Weighted cluster bounds for the Hubbard model on the chain at n = 1

Spin-½ electrons move on an infinite one-dimensional lattice. The bonds are j–(j+1). Each site has two bonds.

  H = −Σ_bonds t T_ij + Σ_sites (U/2) q_i²,

with T_ij = Σ_σ (c†_iσ c_jσ + h.c.) and q_i = n_i − 1. Here t = 1 and U = 1. There is n = 1 electron per site, and e is the ground-state energy per site. How well do clusters of 2 to 8 sites, and stars, bound e from below?

Bounds are rounded outwards (lower ones down, upper ones up), and levels are rounded down unless marked “about”. Unless stated otherwise, gaps and percentages come from the printed numbers.

Single bonds. Sharing each site's terms equally among its bonds writes H as a sum of two-site operators h.
  1 per cell: h = −T_12 + 0.25(q_1² + q_2²). Its covalent and even ionic singlets form [[0, −2], [−2, 0.5]]. With N = 0 to 4 electrons the lowest levels are 0.5, −0.75, 0.25 − 0.25√65 ≥ −1.7656, −0.75 and 0.5.
The minima add, so e ≥ −1.7656.

Stars. Give each site its own terms and half of each of its bonds. Its neighbours then enter through a single orbital 2, with hopping ½√(Σt²).
  Σt² = 2 × 1², so h = −√0.5 T_12 + 0.5 q_1², with lowest levels 0.5, −0.5, 0.25 − 0.25√33 ≥ −1.1862, −0.5 and 0.5 for N = 0 to 4.
So e ≥ −1.1862.

Upper bounds come from trial states. Uncorrelated sites, filled at random so as to minimize just the on-site terms, have energy 0. A Hartree–Fock state with no appreciable local spins and about equal densities on all sites gives e ≤ −1.0232. Matrix-product states of bond dimension 16, 40 and 100 give e ≤ −1.0341, −1.0392 and −1.0401. A gap is the distance from a lower bound to −1.0401, relative to the energy 1.0401 gained over the uncorrelated sites.

Anderson's clusters. Averaging a ground state over the lattice's symmetries keeps its energy and gives equivalent terms equal means. So if a cluster operator h has the same total coefficient, for each type of term, as one cell of H, then e = ⟨h⟩, which is at least the lowest level λ of h over all sectors of particle number and Sᶻ. Particle–hole symmetry makes a chemical potential unnecessary. A cluster's means refer to the lowest state of h, or to a mixture if there are several. The table gives the lower bound on e when each total is shared equally, and when the shares are optimized.
row | sites | bonds | largest sector | equal weights | optimized | gap | seconds
(a) | 0 1 2 | 2 | 9 | −1.2192 | −1.1862 | 14% | <0.1
(b) | 0 1 2 3 | 3 | 36 | −1.2602 | −1.1809 | 14% | <0.1
(c) | 0 1 2 3 4 | 4 | 100 | −1.1494 | −1.1020 | 6.0% | 0.1
(d) | 0 1 2 3 4 5 | 5 | 400 | −1.1672 | −1.1003 | 5.8% | 0.2
(e) | 0 1 2 3 4 5 6 | 6 | 1225 | −1.1191 | −1.0743 | 3.3% | 0.7
(f) | 0 1 2 3 4 5 6 7 | 7 | 4900 | −1.1291 | −1.0736 | 3.2% | 7
With equal weights (b), (d) and (f) each lose to some smaller cluster. Optimized, (c) with 5 sites beats every equal-weight row.

Number the sites as listed, from 1. Row (a) has bonds 12 23. Its optimized weights round to
  h = −(T_12 + T_23)/2 + 0.5 q_2².
With 0, 1, 2, … electrons the lowest levels are about 0.50, −0.50, −1.186, −1.186, −1.186, −0.50, 0.50. The proved minimum gives e ≥ −1.1862.

Row (c) has bonds 12 23 34 45. Its optimized weights round to
  h = −0.33(T_12 + T_45)/2 − 0.67(T_23 + T_34)/2 − 0.01(q_1² + q_5²)/2 + 0.32(q_2² + q_4²)/2 + 0.19 q_3².
The levels are about 0.50, −0.17, −0.73, −0.94, −1.102, −1.102, −1.102, −0.94, −0.73, −0.17, 0.50. The proved minimum gives e ≥ −1.1020.

Row (d) has bonds 12 23 34 45 56. Its optimized weights round to
  h = −0.17(T_12 + T_56)/2 − 0.5(T_23 + T_45)/2 − 0.33 T_34 + 0.02(q_1² + q_6²)/2 + 0.17(q_2² + q_5²)/2 + 0.31(q_3² + q_4²)/2.
The levels are about 0.50, −0.11, −0.63, −0.85, −1.03, −1.069, −1.100, −1.069, −1.03, −0.85, −0.63, −0.11, 0.50. The proved minimum gives e ≥ −1.1003.

Row (e) has bonds 12 23 34 45 56 67. In its certificate, h is the sum over rows of the coefficient times the average of the operators.
operators | equal share | mean at equal shares (uncertified) | optimized coefficient, rounded
T_ij, total −1:
  T_12, T_67 | 1/3 | 1.61 | −0.14
  T_23, T_56 | 1/3 | 1.08 | −0.35
  T_34, T_45 | 1/3 | 1.29 | −0.51
q_i², total 0.5:
  q_1², q_7² | 2/7 | 0.38 | −0.01
  q_2², q_6² | 2/7 | 0.43 | 0.14
  q_3², q_5² | 2/7 | 0.41 | 0.23
  q_4² | 1/7 | 0.44 | 0.14
The levels are about 0.50, −0.02, −0.48, −0.73, −0.94, −1.02, −1.075, −1.074, −1.075, −1.02, −0.94, −0.73, −0.48, −0.02, 0.50. The proved minimum gives e ≥ −1.0750. A separate certificate, not shown, has less rounded coefficients, and its own minimum over all particle numbers gives −1.0743. Equal weights let ⟨T_12⟩ exceed ⟨T_23⟩ by 0.53, and the optimum brings both to about 1.29.

Reweighting (e) gains 0.0448, or 57% of its gap at equal weights. By the unrounded bounds of separate runs, reweighting only T_ij gives 60% of that gain and only q_i² gives 11%.

The gap 0.0342 of (e) splits among the terms of H by the difference of their uncertified means:
term | coefficient per site | mean in the bound | in the best trial state | part of the gap
T_ij | −1 | 1.2888 | 1.2554 | 0.033
q_i² | 0.5 | 0.4291 | 0.4305 | 0.001

Result: −1.0736 ≤ e ≤ −1.0401, a gap of 3.2%. The lower bound comes from row (f), by a separate certificate that is not shown. The best mean-field energy found, −1.0232, is too high by 0.0169 to 0.0504.